A particle in a convex octagon

The vertices are A(0, 0), B(7, 0), C(8, 2), D(8, 6), E(6, 7), F(3, 8), G(2, 8) and H(0, 3). Bound the lowest eigenvalue λ of the continuum −∇² with hard walls.

Bounds are rounded outwards (lower ones down, upper ones up), and mean energies are rounded up. Gaps and errors come from the printed bounds.

Each side has a linear function d that vanishes on it, and a point's distance from it is d/|∇d|.

side | function | length | value at (4, 4) | length/distance
AB | d₁ = y | 7 | 4 | 7/4
BC | d₂ = y + 14 − 2x | √5 | 10 | 1/2
CD | d₃ = 8 − x | 4 | 4 | 1
DE | d₄ = 20 − x − 2y | √5 | 8 | 5/8
EF | d₅ = 27 − x − 3y | √10 | 11 | 10/11
FG | d₆ = 8 − y | 1 | 4 | 1/4
GH | d₇ = 5x + 6 − 2y | √29 | 18 | 29/18
HA | d₈ = x | 3 | 4 | 3/4

The area is S = 53.5, the perimeter P = 28.0196, and the last column adds up to Q = 7.3952. As 17d₁ + 5d₅ + d₇ = 141, the inradius is R ≤ 141/(17 + 5√10 + √29) ≤ 3.692. With j = 2.4048255… the first zero of J₀, the classical inequalities for convex regions give:

name | inequality | bound
Hersch | λ ≥ (π/2R)² | 0.1810
Makai | λ ≥ (πP/4S)² | 0.1691
Faber–Krahn | λ ≥ πj²/S | 0.3395
Pólya–Szegő | λ ≤ j²Q/2S | 0.3997
Pólya | λ ≤ (πP/2S)² | 0.6768

Next, |∇ψ|² = (∂yψ)² + (∂xψ)². The longest chords in these directions are 8×(0, 1) (between G and (2, 0)) and 8×(1, 0) (between H and (8, 3)). On a chord t×v, the squared derivative along v costs at least π²/t², so λ ≥ π²(1/64 + 1/64) ≥ 0.3084.

Barta's bound is the infimum of −∇²φ/φ for a positive φ. With φ = d₁^0.9 d₂^0.1 d₃^0.9 d₅^0.5 d₆^0.5 d₇^0.7 d₈^0.3 that ratio is

0.09/d₁² + 0.45/d₂² + 0.09/d₃² + 2.5/d₅² + 0.25/d₆² + 6.09/d₇² + 0.21/d₈² − 0.18/(d₁d₂) + 2.7/(d₁d₅) + 0.9/(d₁d₆) + 2.52/(d₁d₇) − 0.36/(d₂d₃) + 0.1/(d₂d₅) + 0.1/(d₂d₆) + 1.68/(d₂d₇) + 0.12/(d₂d₈) − 0.9/(d₃d₅) + 6.3/(d₃d₇) + 0.54/(d₃d₈) − 1.5/(d₅d₆) − 0.7/(d₅d₇) + 0.3/(d₅d₈) − 1.4/(d₆d₇) − 2.1/(d₇d₈).

Exact Bernstein coefficients on 19 triangles show it to be at least 0.256. At (4.6, 4.3), where d = (4.3, 9.1, 3.4, 6.8, 9.5, 3.7, 20.4, 4.6), it is 0.2570. This bound is below Faber–Krahn's.

Crouzeix–Raviart elements prove λ₂ ≥ 0.867, so Temple's bound is mean − variance/(0.867 − mean). The trial states are d₁d₂d₃d₄d₅d₆d₇d₈ times a polynomial. The mean energy and variance below belong to the polynomial that is best for Temple, and Rayleigh's upper bound has its own.

degree | terms | mean | variance | Temple | Rayleigh | gap/Rayleigh | time
0 | 1 | 0.5476 | 0.229 | no bound | 0.5476 | – | 10 ms
1 | 3 | 0.4506 | 0.1004 | 0.2094 | 0.4379 | 52% | 10 ms
2 | 6 | 0.4291 | 0.0923 | 0.2183 | 0.4007 | 46% | 20 ms
4 | 15 | 0.4237 | 0.0815 | 0.2398 | 0.3764 | 36% | 30 ms
6 | 28 | 0.4187 | 0.0716 | 0.2589 | 0.3679 | 30% | 40 ms
8 | 45 | 0.4175 | 0.06546 | 0.2718 | 0.3644 | 25% | 60 ms

Lehmann–Goerisch with 1121 quintic finite-element functions gives 0.3609347 ≤ λ ≤ 0.3609349. Measured from the latter, Temple's error at degree 8 is about 26 times Rayleigh's. At E, with 171.9°, ψ grows as r^1.05, but these polynomials as r².